Lower bounds from smaller clusters, for charges (+2, −1, +2, −1, −1) of masses (3, 3, 2, 1, 1) in a plane

Five point charges move in a continuous plane, with H = Σ pᵢ²/2mᵢ + Σᵢ<ⱼ qᵢqⱼ/rᵢⱼ and ħ = 1. Particles 1 to 5 have charges +2, −1, +2, −1, −1 and masses 3, 3, 2, 1, 1. E is the bottom of the spectrum, at zero total momentum, with identical particles symmetric in space. Labels such as 12 name groups of particles. Bound E by splitting H.

Bounds are rounded outwards (lower ones down, upper ones up), with each ν in the sums over pairs rounded down. Gaps, and percentages of them, come from the printed numbers.

If H is split into pieces, E is at least the sum of their ground energies. An attraction −g/r with kinetic energy νk²/2, where the momentum k is conjugate to the separation, has the ground energy −2g²/ν. An isolated pair has ν = 1/mᵢ + 1/mⱼ:
attracting pairs | g | ν | energy alone
12 | 2 | 2/3 | −12
14, 15 | 2 | 4/3 | −6
23 | 2 | 5/6 | −9.6
34, 35 | 2 | 1.5 | −16/3

Drop the repulsions (13, 24, 25, 45) and divide each particle's kinetic energy equally among its attractions. Rounded down, the pairs get ν₁₂ = 5/18; ν₁₄ = ν₁₅ = 11/18; ν₂₃ = 1/3; ν₃₄ = ν₃₅ = 2/3, so E ≥ −2[4/(5/18) + 2 × 4/(11/18) + 4/(1/3) + 2 × 4/(2/3)] ≥ −102.982. Better, particle 1 gives 0.9 to 12, 0.05 to 14 and 0.05 to 15; 2 gives 0.68 to 12 and 0.32 to 23; 3 gives 0.84 to 23, 0.08 to 34 and 0.08 to 35; 4 gives 0.51 to 14 and 0.49 to 34; 5 gives 0.51 to 15 and 0.49 to 35. Then ν₁₂ = ν₁₄ = ν₁₅ = ν₂₃ = 0.5266; ν₃₄ = ν₃₅ = 0.53, and E ≥ −2[4 × 4/0.5266 + 2 × 4/0.53] ≥ −90.956.

At zero total momentum p₁ can be eliminated, and any combination Σcₙpₙ with cⱼ − cᵢ = 1 (and c₁ = 0) is conjugate to the separation of i and j. A semidefinite program picks
k₁₂ = p₂ + 0.609p₃ + 0.417p₄ + 0.417p₅, ν₁₂ = 0.542
k₁₄ = 0.185p₂ + 0.29p₃ + p₄ + 0.194p₅, ν₁₄ = 0.814
k₁₅ = 0.185p₂ + 0.29p₃ + 0.194p₄ + p₅, ν₁₅ = 0.814
k₂₃ = −0.307p₂ + 0.693p₃ + 0.186p₄ + 0.186p₅, ν₂₃ = 0.612
k₃₄ = −0.079p₂ − 0.344p₃ + 0.656p₄ − 0.089p₅, ν₃₄ = 0.847
k₃₅ = −0.079p₂ − 0.344p₃ − 0.089p₄ + 0.656p₅, ν₃₅ = 0.847
To three decimals, Σνk² is 0.666p₂² + 0.832p₃² + 1.331p₄² + 1.331p₅² + 0.667p₂·p₃ + 0.666p₂·p₄ + 0.666p₂·p₅ + 0.666p₃·p₄ + 0.666p₃·p₅ + 0.665p₄·p₅, and twice the kinetic energy is 0.667p₂² + 0.833p₃² + 1.333p₄² + 1.333p₅² + 0.667p₂·p₃ + 0.667p₂·p₄ + 0.667p₂·p₅ + 0.667p₃·p₄ + 0.667p₃·p₅ + 0.667p₄·p₅. Unrounded, the latter minus the former is positive semidefinite. So E ≥ −2[4/0.542 + 2 × 4/0.814 + 4/0.612 + 2 × 4/0.847] ≥ −66.379.

A triple can also keep part of a repulsion. Each takes a positive part of the kinetic form, which fixes its three ν (rounded here, with their shares of the isolated values; the rest of each is spent in triples that lack that pair). Its energy is at least inf (hφ)/φ for its Hamiltonian h and any φ > 0 (Barta). Here log φ is a polynomial of 255 terms in compactified distances, and Bernstein expansions verify the infimum. With optimized shares:
124 (and likewise 125): potential −0.37/r₁₂ − 0.64/r₁₄ + 0.59/r₂₄, with ν₁₂ = 0.1250 (19%), ν₁₄ = 0.3208 (24%), ν₂₄ = 0.0870 (6.5%). Its pair 14 alone would have −2.554, and the triple is above −2.5972.
145: potential −0.3/r₁₄ − 0.3/r₁₅ + 0.41/r₄₅, with ν₁₄ = 0.1472 (11%), ν₁₅ = 0.1472 (11%), ν₄₅ = 0.0252 (1.3%). Its pair 14 alone would have −1.223, and the triple is above −1.2363.
123: potential −1.26/r₁₂ − 1.46/r₂₃ + 1.8/r₁₃, with ν₁₂ = 0.3855 (58%), ν₂₃ = 0.5158 (62%), ν₁₃ = 0.1427 (17%). Its pair 23 alone would have −8.265, and the triple is above −8.3982.
234 (and likewise 235): potential −0.27/r₂₃ − 0.44/r₃₄ + 0.41/r₂₄, with ν₂₃ = 0.1150 (14%), ν₃₄ = 0.2489 (17%), ν₂₄ = 0.0491 (3.7%). Its pair 34 alone would have −1.556, and the triple is above −1.5792.
345: potential −0.44/r₃₄ − 0.44/r₃₅ + 0.59/r₄₅, with ν₃₄ = 0.2328 (16%), ν₃₅ = 0.2328 (16%), ν₄₅ = 0.0566 (2.8%). Its pair 34 alone would have −1.663, and the triple is above −1.6846.
134 (and likewise 135): potential −1.06/r₁₄ − 1.12/r₃₄ + 1.1/r₁₃, with ν₁₄ = 0.7016 (53%), ν₃₄ = 0.7748 (52%), ν₁₃ = 0.0323 (3.9%). Its pair 34 alone would have −3.238, and the triple is above −4.1938.
So E ≥ −2 × 2.5972 − 1.2363 − 8.3982 − 2 × 1.5792 − 1.6846 − 2 × 4.1938 ≥ −28.060.

From above, 300 correlated Gaussians give E ≤ −21.535, in ball arithmetic. Relative to that energy:
pieces | E ≥ | gap | seconds
pairs, equal shares | −102.982 | 378% | –
pairs, tuned shares | −90.956 | 322% | –
pairs, mixed momenta | −66.379 | 208% | 0.04
triples | −28.060 | 30% | 360
Thus −28.060 ≤ E ≤ −21.535, from the row for triples. Triples close 85% of the gap that pairs leave.

The rest is uncertified. The triples' own trial energies add up to −27.678, so up to about 5.9% of their gap comes from bounding them, and the rest from the splitting. With the repulsions dropped, the best triples would give about −63.2. In the Gaussian state the repulsion is 10.6 (13), 6.74 (24, 25) and 2.82 (45), or 45% of the pairs' gap of 44.844. Each triple's mean in that state exceeds its bound. The last column is the loss, relative to |E|, of the best splitting without that triple and its copies.
triple | mean | excess, over all copies | loss without it
124 (×2) | −1.8990 | 1.3964 | 8.4%
145 | −0.5297 | 0.7066 | 0.78%
123 | −7.7244 | 0.6738 | 24%
234 (×2) | −0.7956 | 1.5672 | 4.0%
345 | −0.8888 | 0.7958 | 1.6%
134 (×2) | −3.5019 | 1.3838 | 36%

The relaxations' optimal ⟨1/r⟩, beside the Gaussian state's:
pairs | coupling | pairs' optimum | triples' optimum | Gaussians
12 | −2 | 14.8 | 8.4 | 9.57
13 | +4 | dropped | 2.4 | 2.65
14, 15 | −2 | 9.83 | 5.2 | 4.19
23 | −2 | 13.1 | 7.0 | 4.83
24, 25 | +1 | dropped | 2.3 | 3.37
34, 35 | −2 | 9.45 | 4.9 | 4.43
45 | +1 | dropped | 1.7 | 2.82